Replacing an exponential by a rational function for an exponential well in three dimensions

(a) A particle in three dimensions has H = −∇² + V with V = r − 40e^(−r) (ħ²/2m = 1). E₀ is its lowest energy. Enclose E₀ using only rational arithmetic for the lower bound.
(b) E₀ is its lowest energy with angular momentum ℓ = 1. The rest is as in (a).
(c) E₀ is its lowest energy with angular momentum ℓ = 2. The rest is as in (a).

Bounds are rounded outwards (lower ones down, upper ones up). Gaps and percentages come from the rounded numbers as printed.

(a) The ground state has no node, so work among radial states. Here ∇²ψ = ψ″ + 2ψ′/r, with weight r².

For real W(r), integrating ‖ψ′ + Wψ‖² by parts gives H = A†A + U, with A = d/dr + W and U = V + div W − W², where div W = W′ + 2W/r (it is enough to treat ψ that vanish near r = 0). As A†A ≥ 0, E₀ ≥ inf U, and a number lies under U if the difference can be written with no negative term. Cutting the series of e^r makes the well deeper, so V may be replaced by a rational function under it.

With V ≥ r − 40/(1 + r) and W = (10r + 1)/(2(r + 1)),
  div W − W² = −(100r³ − 20r² − 61r − 4)/(4r(r + 1)²)
  r(r + 1)²(U + 81/4) = r⁴ − 11r³/4 + 13r²/2 − 9r/2 + 1 = (r − 1/2)²[(r − 1)² + 3] + r³/4 + r²/4 ≥ 0
so E₀ ≥ −81/4 = −20.25.

With V ≥ r − 40/(1 + r + r²/2) and W = 74r/(5(r² + 2r + 2)),
  div W − W² = −74(69r² − 20r − 30)/(25(r² + 2r + 2)²)
  (r² + 2r + 2)²(U + 448/25) = r⁵ + 548r⁴/25 + 1992r³/25 − 3322r²/25 + 1164r/25 + 12/25 = (r − 2/3)²(r³ + 2259r²/100 + 108r + 27/25) + 199r⁴/300 + 61r³/45 ≥ 0
so E₀ ≥ −448/25 = −17.92.

Upper bound. With the true V, ψ = e^(−ar) has ⟨H⟩ = a² + 3/(2a) − 40(2a/(2a + 1))³, least near a = 2.47. For a = 5/2, E₀ ≤ 25/4 + 3/5 − 40(5/6)³ = −8801/540 < −16.29.

So −17.92 ≤ E₀ ≤ −16.29, a gap of 27% of the kinetic energy (6.13). Numerically (uncertified) E₀ ≈ −16.971. On the same scale the lower bounds −20.25 and −17.92 miss it by 53% and 15%, and the upper by 11%.

(b) Writing ψ = rYf(r), with Y a spherical harmonic, makes f a radial function in 5 dimensions, with ∇²f = f″ + 4f′/r and weight r⁴.

For real W(r), integrating ‖f′ + Wf‖² by parts gives H = A†A + U, with A = d/dr + W and U = V + div W − W², where div W = W′ + 4W/r (it is enough to treat f that vanish near r = 0).

With V ≥ r − 40/(1 + r) and W = (8r + 1)/(2(r + 1)),
  div W − W² = −(64r³ − 48r² − 85r − 8)/(4r(r + 1)²)
  r(r + 1)²(U + 29/2) = r⁴ + r³/2 + 2r² − 17r/4 + 2 = (r − 2/3)²(r² + 11r/6 + 4) + 29r/108 + 2/9 ≥ 0
so E₀ ≥ −29/2 = −14.5.

With V ≥ r − 40/(1 + r + r²/2) and W = 2(7r + 1)/(3(r + 1)),
  div W − W² = −4(49r³ − 28r² − 56r − 6)/(9r(r + 1)²)
  r(r + 1)²(r² + 2r + 2)(U + 32/3) = r⁶ − 64r⁵/9 + 167r⁴/9 + 62r³/9 − 50r²/3 − 32r/9 + 16/3 = r(r − 2/3)²[r(r − 26/9)² + 167r/81 + 70/3] + (2209/243)(r − 36/47)² + 59r²/81 ≥ 0
so E₀ ≥ −32/3 > −10.67.

Upper bound. With the true V, f = e^(−ar) has ⟨H⟩ = a² + 5/(2a) − 40(2a/(2a + 1))⁵, least near a = 2.67. For a = 5/2, E₀ ≤ 25/4 + 1 − 40(5/6)⁵ = −4289/486 < −8.82.

So −10.67 ≤ E₀ ≤ −8.82, a gap of 25% of the kinetic energy (7.27). Numerically (uncertified) E₀ ≈ −9.239. On the same scale the lower bounds −14.50 and −10.67 miss it by 72% and 20%, and the upper by 5.8%.

(c) Writing ψ = r²Yf(r), with Y a spherical harmonic, makes f a radial function in 7 dimensions, with ∇²f = f″ + 6f′/r and weight r⁶.

For real W(r), integrating ‖f′ + Wf‖² by parts gives H = A†A + U, with A = d/dr + W and U = V + div W − W², where div W = W′ + 6W/r (it is enough to treat f that vanish near r = 0).

With V ≥ r − 40/(1 + r) and W = 2,
  div W − W² = −4(r − 3)/r
  r(r + 1)(U + 35/3) = r³ + 26r²/3 − 61r/3 + 12 = (r − 1)²(r + 32/3) + 4/3 ≥ 0
so E₀ ≥ −35/3 > −11.67.

With V ≥ r − 40/(1 + r + r²/2) and W = (4r + 1)/(r + 1),
  div W − W² = −2(8r³ − 8r² − 16r − 3)/(r(r + 1)²)
  r(r + 1)²(r² + 2r + 2)(U + 23/4) = r⁶ − 25r⁵/4 + 14r⁴ − 7r³/4 − 43r²/2 + 15r/2 + 12 = (r − 3/2)²[(r − 3)²(r² + 14r/9 + 16/27) + 43r³/36 + 47r²/27] + 161r³/144 ≥ 0
so E₀ ≥ −23/4 = −5.75.

With V ≥ r − 40/(1 + r + r²/2 + r³/6) and W = 3,
  div W − W² = −9(r − 2)/r
  r(r³ + 3r² + 6r + 6)(U + 16/3) = r⁵ − 2r⁴/3 + 13r³ + 38r² − 154r + 108 = r(r − 1)²(r² + 4r/3 + 44/3) + 66(r − 23/18)² + 13/54 ≥ 0
so E₀ ≥ −16/3 > −5.34.

Upper bound. With the true V, f = e^(−ar) has ⟨H⟩ = a² + 7/(2a) − 40(2a/(2a + 1))⁷, least near a = 2.70. For a = 8/3, E₀ ≤ 64/9 + 21/16 − 40(16/19)⁷ < −3.58.

So −5.34 ≤ E₀ ≤ −3.58, a gap of 24% of the kinetic energy (7.45). Numerically (uncertified) E₀ ≈ −3.759. On the same scale the lower bounds −11.67, −5.75 and −5.34 miss it by 106%, 27% and 21%, and the upper by 2.4%.